The best order of 6 unequal ions in a linear harmonic trap

6 classical particles move on the x axis: 3 of kind A (charge q = 1, trap energy 0.5x² + 0.1x), 2 of kind B (charge q = 1, trap energy 0.5x² − 0.5x) and 1 of kind C (charge q = 3, trap energy 1.5x² − 1.5x). A pair at distance r adds qq′/r. Find the order in the ground state, and enclose its energy E₀.

Bounds, including the cost of other orders, are rounded outwards (lower ones down, upper ones up), and the closest rival's energy down and its slack up. Percentages come from the printed bounds.

In a fixed order each pair energy is convex in x′ − x, so it lies above its tangent at trial positions, a constant force qq′/r². The particles then decouple. With G the net force on one from the others and the linear term, minimizing kx²/2 − Gx, where k = q, gives E ≥ E_trial − Σ (kx − G)²/(2k) for that whole order. Take AAACBB at −2.23, −1.35, −0.56, 0.62, 1.79, 2.68. For each later particle, a row gives the distance, the pair energy and the force on that particle.
A₁ | 0.88, 1.1364, 1.291 | 1.67, 0.5988, 0.359 | 2.85, 1.0526, 0.369 | 4.02, 0.2488, 0.062 | 4.91, 0.2037, 0.041
A₂ | 0.79, 1.2658, 1.602 | 1.97, 1.5228, 0.773 | 3.14, 0.3185, 0.101 | 4.03, 0.2481, 0.062
A₃ | 1.18, 2.5424, 2.155 | 2.35, 0.4255, 0.181 | 3.24, 0.3086, 0.095
C₄ | 1.17, 2.5641, 2.192 | 2.06, 1.4563, 0.707
B₅ | 0.89, 1.1236, 1.262
particle | G | kx | slack
A₁ | −2.222 | −2.23 | 3.2×10⁻⁵
A₂ | −1.347 | −1.35 | 4.5×10⁻⁶
A₃ | −0.57 | −0.56 | 5.0×10⁻⁵
C₄ | 1.898 | 1.86 | 0.00024
B₅ | 1.774 | 1.79 | 0.00013
B₆ | 2.667 | 2.68 | 8.5×10⁻⁵
The rows' pair energies sum to 3.2403 + 3.3552 + 3.2765 + 4.0204 + 1.1236, and the trap adds 5.7454. The minimum for AAACBB is therefore in [20.7608, 20.7615].

trial for AAACBB | lower | upper | gap/E₀
equal spacing 1 from −2.3, matched to the equilibrium | 18.3 | 21.1 | 13%
equilibrium rounded to 0.1 | 20.41 | 20.80 | 1.9%
equilibrium rounded to 0.01 | 20.76086 | 20.76141 | 0.0026%
equilibrium rounded to 0.001 | 20.7612952 | 20.7613003 | 2.5×10⁻⁵%

The closest rival, AAABCB, taken at −2.26, −1.39, −0.63, 0.15, 1.25, 2.58, has the unbalanced forces 0.004, −0.036, 0.048, −0.061, 0.056, −0.011, so it can't go below its energy less its slack, 20.909 − 0.005 = 20.904. Certifying all 60 orders at their equilibria, in interval arithmetic, took 0.05 s. The table has the lowest 14 and the highest two.
rank | order | spacings | E, at least
1 | AAACBB | 0.88, 0.79, 1.18, 1.17, 0.89 | 20.7612997
2 | AAABCB | 0.87, 0.77, 0.77, 1.11, 1.33 | 20.909
3 | AABACB | 0.87, 0.79, 0.69, 1.13, 1.33 | 21.349
4 | AAABBC | 0.86, 0.75, 0.75, 0.72, 1.11 | 21.391
5 | ABAACB | 0.90, 0.70, 0.71, 1.14, 1.33 | 21.79
6 | AACABB | 0.91, 1.24, 1.04, 0.79, 0.87 | 21.79
7 | AABABC | 0.87, 0.77, 0.67, 0.73, 1.12 | 21.81
8 | AABCAB | 0.89, 0.82, 1.10, 1.08, 0.93 | 22.11
9 | AABBAC | 0.87, 0.78, 0.69, 0.67, 1.14 | 22.23
10 | AACBAB | 0.92, 1.24, 1.06, 0.71, 0.89 | 22.24
11 | ABAABC | 0.89, 0.69, 0.69, 0.74, 1.12 | 22.25
12 | BAAACB | 0.77, 0.72, 0.72, 1.15, 1.33 | 22.29
13 | ABACAB | 0.92, 0.73, 1.13, 1.08, 0.93 | 22.58
14 | AABCBA | 0.89, 0.82, 1.10, 1.11, 0.80 | 22.63
59 | CBABAA | 1.02, 0.63, 0.66, 0.66, 0.79 | 26.87
60 | CBBAAA | 1.03, 0.64, 0.61, 0.67, 0.79 | 27.25
The first equilibrium's energy is at most 20.7612998. So 20.7612997 ≤ E₀ ≤ 20.7612998, and the ground state is AAACBB. Any other order costs at least 0.14 more, about 0.67% of E₀.